A sum of squares for an Ising–XXZ model on two triangles that share a side

Each site has a spin ½ with Pauli matrices X, Y, Z, and a string is a product of these. Enclose the lowest eigenvalue E₀ of
  (a) H = 3Z₁Z₂ + 3Z₁Z₃ − 2Z₂Z₃ + 3Z₂Z₄ + 3Z₃Z₄ + X₂X₄ + Y₂Y₄ + X₁X₃ + Y₁Y₃
  (b) H = −Z₁Z₂ − Z₁Z₃ − Z₂Z₃ − Z₂Z₄ − Z₃Z₄ + 2X₃X₄ + 2Y₃Y₄ + 2X₁X₂ + 2Y₁Y₂
  (c) H = −Z₁Z₂ − Z₁Z₃ + 2Z₂Z₃ − Z₂Z₄ − Z₃Z₄ + X₁X₃ + Y₁Y₃ + X₂X₄ + Y₂Y₄

Bounds are rounded outwards (lower ones down, upper ones up). Percentages come from the rounded numbers as printed.

(a) Giving each term its own lowest eigenvalue, E₀ ≥ −18. The aim is to write the energy as a constant plus squares A†A, whose means cannot be negative. H is unchanged by the site permutation (1 4)(2 3). Average the ground state over the group that this generates, and write ≃ between operators that then have equal means. Then H ≃ 6Z₁Z₂ + 6Z₁Z₃ − 2Z₂Z₃ + 2X₁X₃ + 2Y₁Y₃. In A†A, two strings with real coefficients leave a cross term only if they commute, and a relative factor i reverses that. Take
  A₁ = 2 − 6Z₁Z₃ − 9Z₂Z₃ + 2iY₁Z₂X₃ − 2iY₂Z₃X₄
    A₁†A₁ = 129 − 24Z₁Z₃ − 36Z₂Z₃ + 108Z₁Z₂ + 36Y₁Y₃ + 36X₂X₄ + 8Y₁X₂Y₃X₄ ≃ 129 − 24Z₁Z₃ − 36Z₂Z₃ + 108Z₁Z₂ + 36Y₁Y₃ + 36X₁X₃ + 8Y₁X₂Y₃X₄
Let W = A₁†A₁, and compare it with the energy term by term:
operator | coefficient in W | in 18H
Z₁Z₂ | 108 | 108
Z₁Z₃ | −24 | 108
Z₂Z₃ | −36 | −36
X₁X₃ | 36 | 36
Y₁Y₃ | 36 | 36
Y₁X₂Y₃X₄ | 8 | 0
1 | 129 | 0
So 18H ≃ W − 129 + 132Z₁Z₃ − 8Y₁X₂Y₃X₄. As ⟨W⟩ ≥ 0 and no string's mean exceeds 1 in size, E₀ ≥ (−129 − 132 − 8)/18 = −269/18 ≥ −14.9445.

For an upper bound, take these blocks side by side (unnormalized, with Z = 1 on ↑):
  7|↑↓⟩ − |↓↑⟩ on sites 1 and 3, with ⟨Z₁⟩ = 24/25, ⟨Z₃⟩ = −24/25, ⟨X₁X₃⟩ = ⟨Y₁Y₃⟩ = −7/25, ⟨Z₁Z₃⟩ = −1
  |↑↓⟩ − 7|↓↑⟩ on sites 2 and 4, with ⟨Z₂⟩ = −24/25, ⟨Z₄⟩ = 24/25, ⟨X₂X₄⟩ = ⟨Y₂Y₄⟩ = −7/25, ⟨Z₂Z₄⟩ = −1
A term's mean is the product of its parts' means in the blocks. This gives ⟨H⟩ = 3·(24/25)·(−24/25) + 3·(−1) − 2·(−24/25)·(−24/25) + 3·(−1) + 3·(−24/25)·(24/25) − 7/25 − 7/25 − 7/25 − 7/25 = −14.4928.

Hence −14.9445 ≤ E₀ ≤ −14.4928, a gap of 3.1% of the trial energy's depth below the spectrum's mean (at 0). Numerically (uncertified) E₀ ≈ −14.9443, so the upper bound has over 99% of the slack.

(b) Term by term, E₀ ≥ −13. Average as before. Then H ≃ −2Z₁Z₂ − 2Z₁Z₃ − Z₂Z₃ + 4X₁X₂ + 4Y₁Y₂. Take
  A₁ = 3Y₁ + 3Y₂ − 9iZ₁X₂ − 9iX₁Z₂ + 5iX₁Z₃ + 7iX₂Z₃
    A₁†A₁ = 254 + 180Y₁Y₂ + 178X₁X₂ − 108Z₁Z₂ − 96Z₁Z₃ − 48Z₂Z₃
Let W = A₁†A₁:
operator | in W | in 48H
Z₁Z₂ | −108 | −96
Z₁Z₃ | −96 | −96
Z₂Z₃ | −48 | −48
X₁X₂ | 178 | 192
Y₁Y₂ | 180 | 192
1 | 254 | 0
So 48H ≃ W − 254 + 12Z₁Z₂ + 14X₁X₂ + 12Y₁Y₂. Thus E₀ ≥ (−254 − 12 − 14 − 12)/48 = −73/12 ≥ −6.0834.

For an upper bound, take the state with X₁X₂ = Y₁Y₂ = X₃X₄ = Y₃Y₄ = −1. Only products of the fixed strings have nonzero means, so ⟨Z₁Z₂⟩ = ⟨Z₃Z₄⟩ = −1, ⟨Z₁Z₃⟩ = ⟨Z₂Z₃⟩ = ⟨Z₂Z₄⟩ = 0. This gives ⟨H⟩ = 1 + 1 + 2·(−1) + 2·(−1) + 2·(−1) + 2·(−1) = −6.

Hence −6.0834 ≤ E₀ ≤ −6, a gap of 1.4% of the trial energy's depth below the spectrum's mean (at 0). Numerically E₀ ≈ −6.0623, so the upper bound has 75% of the slack.

(c) Term by term, E₀ ≥ −10. Average as before. Then H ≃ −2Z₁Z₂ − 2Z₁Z₃ + 2Z₂Z₃ + 2X₁X₃ + 2Y₁Y₃. Take
  A₁ = 1 − 2Z₁Z₂ − 2Z₁Z₃ + 2Z₂Z₃ − 3iY₁Z₂X₃
    A₁†A₁ = 22 − 12Z₁Z₂ − 12Z₁Z₃ + 12Z₂Z₃ + 12X₁X₃ + 12Y₁Y₃
Let W = A₁†A₁:
operator | in W | in 6H
Z₁Z₂ | −12 | −12
Z₁Z₃ | −12 | −12
Z₂Z₃ | 12 | 12
X₁X₃ | 12 | 12
Y₁Y₃ | 12 | 12
1 | 22 | 0
So 6H ≃ W − 22. As ⟨W⟩ ≥ 0, E₀ ≥ −11/3 ≥ −3.6667.

For an upper bound, take these blocks side by side:
  5|↑↑↓⟩ + 2|↑↓↓⟩ − 2|↓↑↑⟩ − 5|↓↓↑⟩ on sites 1, 2 and 3, with ⟨X₂⟩ = 20/29, ⟨Y₂⟩ = ⟨Z₂⟩ = ⟨Z₃⟩ = 0, ⟨X₁X₃⟩ = ⟨Y₁Y₃⟩ = −20/29, ⟨Z₁Z₂⟩ = 21/29, ⟨Z₁Z₃⟩ = −1, ⟨Z₂Z₃⟩ = −21/29
  |↑⟩ − |↓⟩ on site 4, with ⟨X₄⟩ = −1, ⟨Y₄⟩ = ⟨Z₄⟩ = 0
This gives ⟨H⟩ = −21/29 + 1 + 2·(−21/29) − 20/29 − 20/29 + (20/29)·(−1) = −94/29 ≤ −3.2413.

Hence −3.6667 ≤ E₀ ≤ −3.2413, a gap of 13% of the trial energy's depth below the spectrum's mean (at 0). Numerically E₀ ≈ −3.6569, so the upper bound has 98% of the slack.